Two-electron density-matrix bounds for 6-aminofulvene (C₆H₇N), (6e, 6o)

The model geometry is C1, with these bond lengths in Å: C1–C2 1.35; C1–C5 1.45; C2–C3 1.44; C3–C4 1.35; C4–C5 1.45; C5–C6 1.36; C6–N 1.35; C1–H1 1.08; C2–H2 1.08; C3–H3 1.08; C4–H4 1.07; C6–H5 1.08; N–H6 1.01; N–H7 1.00. Angles: C4–C5–C1 106°, C6–C5–C1 129°, C2–C1–C5 108°, N–C6–C5 125°, H1–C1–C5 125°, H4–C4–C5 124°, H5–C6–C5 120°, H2–C2–C1 127°, H3–C3–C4 127°, H6–N–C6 118°, H7–N–C6 121°. Dihedrals: C4–C5–C1–C2 0°, C6–C5–C1–C2 180°, C3–C4–C5–C1 0°, N–C6–C5–C1 −3°, H1–C1–C5–C4 180°, H4–C4–C5–C1 180°, H5–C6–C5–C1 180°, H2–C2–C1–C5 180°, H3–C3–C4–C5 180°, H6–N–C6–C5 9°, H7–N–C6–C5 168°. H is the Coulomb Hamiltonian of 6 electrons in the 6 natural orbitals of a singlet CASSCF/6-31G solution, with 22 inner orbitals kept full. This finite model is defined by its integrals in double precision, and its lower bounds say nothing about the continuum.

Orbitals (main atomic weights):
1: σ(C3–C4, C4–C5); C5 2p 31%, C4 2s 26%, C4 2p 20%
2: σ(C3–C4); C4 2p 47%, C3 2p 29%
3: π(C3–C4); C4 2p 48%, C3 2p 46%
4: π*(C3–C4); C4 2p 47%, C3 2p 44%
5: σ*(C3–C4); C4 2p 29%, C3 2p 28%, C3 2s 22%
6: σ*(C4–C5); C5 2p 29%, C4 2p 28%, C4 2s 20%

The determinant Φ with occupations |222000⟩ lies at −285.5733 hartree. E is H's lowest singlet eigenvalue, in millihartree (mEh) from there, and −E will be called the correlation energy. How closely does each positivity condition bound E, and what does it forbid?

Energy bounds are rounded outwards (lower ones down, upper ones up). The gaps and percentages that follow come from the printed numbers, and are rounded down where marked ≥.

⟨H⟩ is linear in the one- and two-electron density matrices (the moments), so its minimum under conditions that every state obeys is a lower bound, here certified in interval arithmetic. The minimizing moments are called the optimum. With annihilators a, occupations n = a†a and their total N, ⟨B†B⟩ ≥ 0 for any linear combination B of monomials aa (D), a†a† (Q) or a†a (G). For aaa (T1) or a†aa (T2), the three-electron terms cancel in ⟨B†B + BB†⟩ ≥ 0. The moments are spin-invariant, and obey the sum rules ⟨X(N − 6)⟩ = ⟨XS_z⟩ = 0 for X = 1 or a†a. So the 6 electrons form 6 singlet and 9 triplet pairs, as do the 6 holes. The 372 distinct moments fill blocks of these sizes.
operators | size
D, Q, spin 0 | 21
D, Q, spin 1 | 15
G, spin 0 | 36
G, spin 1 | 36
T1, spin 1/2 | 70
T1, spin 3/2 | 20
T2, spin 1/2 | 216
T2, spin 3/2 | 90

H couples Φ by V = 133 mEh to a function with occupations |220200⟩ that lies Δ = 698 above it, so those two alone reach about Δ/2 − √(V² + Δ²/4) = −24. Full CI (175 singlet functions) gives a state Ψ with the leading weights |222000⟩ 0.953, |220200⟩ 0.024, |211110⟩ 0.0080, |022002⟩ 0.0030, |202020⟩ 0.0025, |112002⟩ 0.0021 and occupations 1.986, 1.981, 1.939, 0.061, 0.018, 0.015. Ψ proves E ≤ −69.8854 and is numerically exact, so a lower bound's gap to that is its own slack. Among cheaper upper bounds, CISD (55 functions) gives −67.6, CISDT (120 functions) gives −67.7 and CISDTQ (165 functions) gives −69.8664.

In the ladder, Pauli caps each spin orbital at one electron. An eigenvalue is the least value of a condition's mean square over B with coefficients of norm 1, and the last column has those below −10⁻⁵ of the next two conditions, at each optimum.
conditions | E ≥ | gap | gap over −E | seconds | eigenvalues
D | −2115 | 2045.1146 | 2926% | 0.04 | Q −2.0, G −5.9
D+Pauli | −1206 | 1136.1146 | 1626% | 0.06 | Q −1.0, G −3.2
DQ | −267.0 | 197.1146 | 282% | 0.07 | G −0.66, T1 −0.13
DG | −76.26 | 6.3746 | 9.1% | 0.1 | Q −0.020, T1 −0.017
DQG | −74.09 | 4.2046 | 6.0% | 0.1 | T1 −0.0029, T2 −0.0047
DQG+T1 | −70.871 | 0.9856 | 1.4% | 0.3 | T2 −0.00073
DQG+T2 | −70.0299 | 0.1445 | 0.21% | 1.2 | –
DQG+T1+T2 | −70.0297 | 0.1443 | 0.21% | 1.3 | –

D alone lets orbital 1 [σ(C3–C4, C4–C5)] hold 2.94 electrons, and Pauli closes 44% of the D gap.

The D+Pauli optimum violates Q, for example on orbitals 1 [σ(C3–C4, C4–C5)] and 2 [σ(C3–C4)]. Take B₁ = a†₂↑a†₂↓ and B₂ = a†₁↑a†₁↓.
rounded mean of | Ψ | D+Pauli
B₁†B₁ = (1−n₂↑)(1−n₂↓) = 1 − n₂↑ − n₂↓ + n₂↑n₂↓ | 0.004 | 0.347
B₂†B₂ = (1−n₁↑)(1−n₁↓) = 1 − n₁↑ − n₁↓ + n₁↑n₁↓ | 0.004 | 0.222
B₁†B₂ = a₂↓a₂↑a†₁↑a†₁↓ = a†₁↑a†₁↓a₂↓a₂↑ | 0.002 | −1.266
In the last column the cross term's size exceeds the Cauchy–Schwarz limit √(0.347×0.222) = 0.278. For B = B₁ + B₂, ⟨B†B⟩ = 0.347 + 0.222 − 2×1.266 = −1.963, against 0.012 in Ψ. In all, Q closes 83% of the D+Pauli gap. Imposing this 2×2 block alone gives E ≥ −1027, or 19% of the gain from Q. All of Q on these 2 orbitals gives E ≥ −744, or 49% of that gain.

The DQ optimum violates G, for example on orbitals 1 [σ(C3–C4, C4–C5)], 3 [π(C3–C4)], 4 [π*(C3–C4)] and 6 [σ*(C4–C5)]. Take B₁ = a†₄↓a₃↓, B₂ = a†₆↑a₁↑ and B₃ = a†₃↑a₄↑.
rounded mean of | Ψ | DQ
B₁†B₁ = n₃↓(1−n₄↓) = n₃↓ − n₃↓n₄↓ | 0.968 | 0.952
B₂†B₂ = n₁↑(1−n₆↑) = n₁↑ − n₁↑n₆↑ | 0.991 | 0.952
B₃†B₃ = (1−n₃↑)n₄↑ = n₄↑ − n₃↑n₄↑ | 0.030 | 0.048
B₁†B₂ = a†₃↓a₄↓a†₆↑a₁↑ = −a†₃↓a†₆↑a₄↓a₁↑ | 0.003 | 0.000
B₁†B₃ = a†₃↓a₄↓a†₃↑a₄↑ = a†₃↑a†₃↓a₄↓a₄↑ | −0.154 | −0.226
B₂†B₃ = a†₁↑a₆↑a†₃↑a₄↑ = −a†₁↑a†₃↑a₆↑a₄↑ | −0.007 | −0.198
For B = B₁ + B₂ + 4B₃, the last column gives ⟨B†B⟩ = 0.952 + 0.952 + 16×0.048 + 2×0.000 − 8×0.226 − 8×0.198 = −0.720, against 1.157 in Ψ. In all, G closes 98% of the DQ gap. Imposing this 3×3 block alone gives E ≥ −256.9, or 5.2% of the gain from G. All of G on these 4 orbitals gives E ≥ −225.2, or 22% of that gain.

The DG optimum violates Q, for example on orbitals 1 [σ(C3–C4, C4–C5)], 3 [π(C3–C4)] and 4 [π*(C3–C4)]. Take B₁ = a†₄↑a†₄↓, B₂ = a†₃↑a†₃↓ and B₃ = a†₁↑a†₁↓.
rounded mean of | Ψ | DG
B₁†B₁ = (1−n₄↑)(1−n₄↓) = 1 − n₄↑ − n₄↓ + n₄↑n₄↓ | 0.964 | 0.962
B₂†B₂ = (1−n₃↑)(1−n₃↓) = 1 − n₃↑ − n₃↓ + n₃↑n₃↓ | 0.025 | 0.031
B₃†B₃ = (1−n₁↑)(1−n₁↓) = 1 − n₁↑ − n₁↓ + n₁↑n₁↓ | 0.004 | 0.004
B₁†B₂ = a₄↓a₄↑a†₃↑a†₃↓ = a†₃↑a†₃↓a₄↓a₄↑ | −0.154 | −0.165
B₁†B₃ = a₄↓a₄↑a†₁↑a†₁↓ = a†₁↑a†₁↓a₄↓a₄↑ | −0.012 | −0.042
B₂†B₃ = a₃↓a₃↑a†₁↑a†₁↓ = a†₁↑a†₁↓a₃↓a₃↑ | 0.002 | −0.004
For B = B₁ + 4B₂ + 4B₃, the last column gives ⟨B†B⟩ = 0.962 + 16×0.031 + 16×0.004 − 8×0.165 − 8×0.042 − 32×0.004 = −0.262, against 0.164 in Ψ. In all, Q closes 34% of the DG gap. Imposing this 3×3 block alone gives E ≥ −75.94, or 15% of the gain from Q. All of Q on these 3 orbitals gives E ≥ −75.94, or 15% of that gain.

The DQG optimum violates T1, for example on orbitals 2 [σ(C3–C4)], 3 [π(C3–C4)], 4 [π*(C3–C4)] and 5 [σ*(C3–C4)]. Take B₁ = a₄↓a₄↑a₂↑ and B₂ = a₅↑a₄↑a₃↓ (braces are anticommutators).
rounded mean of | Ψ | DQG
{B₁†, B₁} = n₂↑n₄↑n₄↓ + (1−n₂↑)(1−n₄↑)(1−n₄↓) = 1 − n₂↑ − n₄↑ − n₄↓ + n₂↑n₄↑ + n₂↑n₄↓ + n₄↑n₄↓ | 0.0295 | 0.0336
{B₂†, B₂} = n₃↓n₄↑n₅↑ + (1−n₃↓)(1−n₄↑)(1−n₅↑) | 0.0031 | 0.0013
{B₁†, B₂} = [n₄↑ + (1−n₄↑)]a†₂↑a†₄↓a₅↑a₃↓ = a†₂↑a†₄↓a₅↑a₃↓ | −0.0074 | −0.0084
In the last column the cross term's size exceeds the Cauchy–Schwarz limit √(0.0336×0.0013) = 0.0066. For B = B₁ + 3B₂, ⟨B†B + BB†⟩ = 0.0336 + 9×0.0013 − 6×0.0084 = −0.0051, against 0.0130 in Ψ. In all, T1 closes 77% of the DQG gap. Imposing this 2×2 block alone gives E ≥ −74.07, or 0.6% of the gain from T1. All of T1 on these 4 orbitals gives E ≥ −73.98, or 3.4% of that gain.

The DQG optimum violates T2, for example on orbitals 1 [σ(C3–C4, C4–C5)], 3 [π(C3–C4)], 4 [π*(C3–C4)] and 6 [σ*(C4–C5)]. Take B₁ = a†₆↓a₄↑a₁↑ and B₂ = a†₆↓a₆↑a₃↑.
rounded mean of | Ψ | DQG
{B₁†, B₁} = n₁↑n₄↑(1−n₆↓) + (1−n₁↑)(1−n₄↑)n₆↓ = n₆↓ + n₁↑n₄↑ − n₁↑n₆↓ − n₄↑n₆↓ | 0.0330 | 0.0340
{B₂†, B₂} = n₃↑n₆↑(1−n₆↓) + (1−n₃↑)(1−n₆↑)n₆↓ | 0.0018 | 0.0008
{B₁†, B₂} = [(1−n₆↓) + n₆↓]a†₁↑a†₄↑a₆↑a₃↑ = a†₁↑a†₄↑a₆↑a₃↑ | −0.0065 | −0.0076
In the last column the cross term's size exceeds the Cauchy–Schwarz limit √(0.0340×0.0008) = 0.0052. For B = B₁ + 4B₂, ⟨B†B + BB†⟩ = 0.0340 + 16×0.0008 − 8×0.0076 = −0.0140, against 0.0098 in Ψ. In all, T2 closes 97% of the DQG gap. Imposing this 2×2 block alone gives E ≥ −74.04, or 1.2% of the gain from T2. All of T2 on these 4 orbitals gives E ≥ −73.64, or 11% of that gain.

The DQG+T1 optimum violates T2, for example on orbitals 1 [σ(C3–C4, C4–C5)], 2 [σ(C3–C4)], 3 [π(C3–C4)] and 5 [σ*(C3–C4)]. Take B₁ = a†₅↓a₅↑a₁↑, B₂ = a†₃↓a₃↑a₂↑, B₃ = a†₁↓a₂↑a₁↑ and B₄ = a†₅↓a₅↑a₂↑, with {B₁†, B₂} = 0.
rounded mean of | Ψ | DQG+T1
{B₁†, B₁} = n₁↑n₅↑(1−n₅↓) + (1−n₁↑)(1−n₅↑)n₅↓ = n₅↓ + n₁↑n₅↑ − n₁↑n₅↓ − n₅↑n₅↓ | 0.004921 | 0.005174
{B₂†, B₂} = n₂↑n₃↑(1−n₃↓) + (1−n₂↑)(1−n₃↑)n₃↓ | 0.003868 | 0.003740
{B₃†, B₃} = n₁↑(1−n₁↓)n₂↑ + (1−n₁↑)n₁↓(1−n₂↑) | 0.001785 | 0.001802
{B₄†, B₄} = n₂↑n₅↑(1−n₅↓) + (1−n₂↑)(1−n₅↑)n₅↓ | 0.001535 | 0.001605
{B₁†, B₃} = [n₁↑ + (1−n₁↑)]a†₁↓a†₅↑a₅↓a₂↑ = a†₁↓a†₅↑a₅↓a₂↑ | −0.001294 | −0.001403
{B₁†, B₄} = [n₅↑(1−n₅↓) − (1−n₅↑)n₅↓]a†₁↑a₂↑ = (n₅↑ − n₅↓)a†₁↑a₂↑ | −0.001294 | −0.001403
{B₂†, B₃} = −[n₂↑ + (1−n₂↑)]a†₁↓a†₃↑a₃↓a₁↑ = −a†₁↓a†₃↑a₃↓a₁↑ | 0.001370 | 0.001529
{B₂†, B₄} = [n₂↑ + (1−n₂↑)]a†₃↑a†₅↓a₅↑a₃↓ = a†₃↑a†₅↓a₅↑a₃↓ | 0.001403 | 0.001545
{B₃†, B₄} = −[n₂↑ + (1−n₂↑)]a†₁↑a†₅↓a₅↑a₁↓ = −a†₁↑a†₅↓a₅↑a₁↓ | 0.000275 | 0.000244
For B = 2B₁ − 3B₂ + 3B₃ + 4B₄, the last column gives ⟨B†B + BB†⟩ = 4×0.005174 + 9×0.003740 + 9×0.001802 + 16×0.001605 − 12×0.001403 − 16×0.001403 − 18×0.001529 − 24×0.001545 + 24×0.000244 = −0.001776, against 0.007157 in Ψ. In all, T2 closes 85% of the DQG+T1 gap. Imposing this 4×4 block alone gives E ≥ −70.866, or 0.6% of the gain from T2. All of T2 on these 4 orbitals gives E ≥ −70.850, or 2.5% of that gain.

The optima's moments, here and above, are uncertified. In this selection, n with no arrow counts both spins, and S is an orbital's spin.
rounded mean of | Ψ | DQG+T1+T2 | DQG+T1 | DQG | DQ
n₁ | 1.986 | 1.986 | 1.986 | 1.983 | 1.904
n₂ | 1.981 | 1.980 | 1.980 | 1.980 | 1.904
n₃ | 1.939 | 1.939 | 1.938 | 1.933 | 1.904
n₄ | 0.061 | 0.061 | 0.063 | 0.067 | 0.096
n₅ | 0.018 | 0.019 | 0.019 | 0.020 | 0.096
n₆ | 0.015 | 0.015 | 0.015 | 0.017 | 0.096
a†₄↑a†₄↓a₃↓a₃↑ | −0.154 | −0.154 | −0.155 | −0.160 | −0.226
a†₆↑a†₆↓a₁↓a₁↑ | −0.055 | −0.056 | −0.056 | −0.063 | −0.171
a†₅↑a†₅↓a₂↓a₂↑ | −0.052 | −0.052 | −0.054 | −0.057 | −0.171
S₃·S₄ | −0.006 | −0.006 | −0.006 | −0.005 | 0.000
S₂·S₅ | −0.005 | −0.005 | −0.006 | −0.006 | 0.000

So −70.0297 ≤ E ≤ −69.8854. CISD provably holds at least 67.6/74.09 ≥ 91.2% of the correlation energy by DQG, and 67.6/70.0297 ≥ 96.5% by DQG+T1+T2.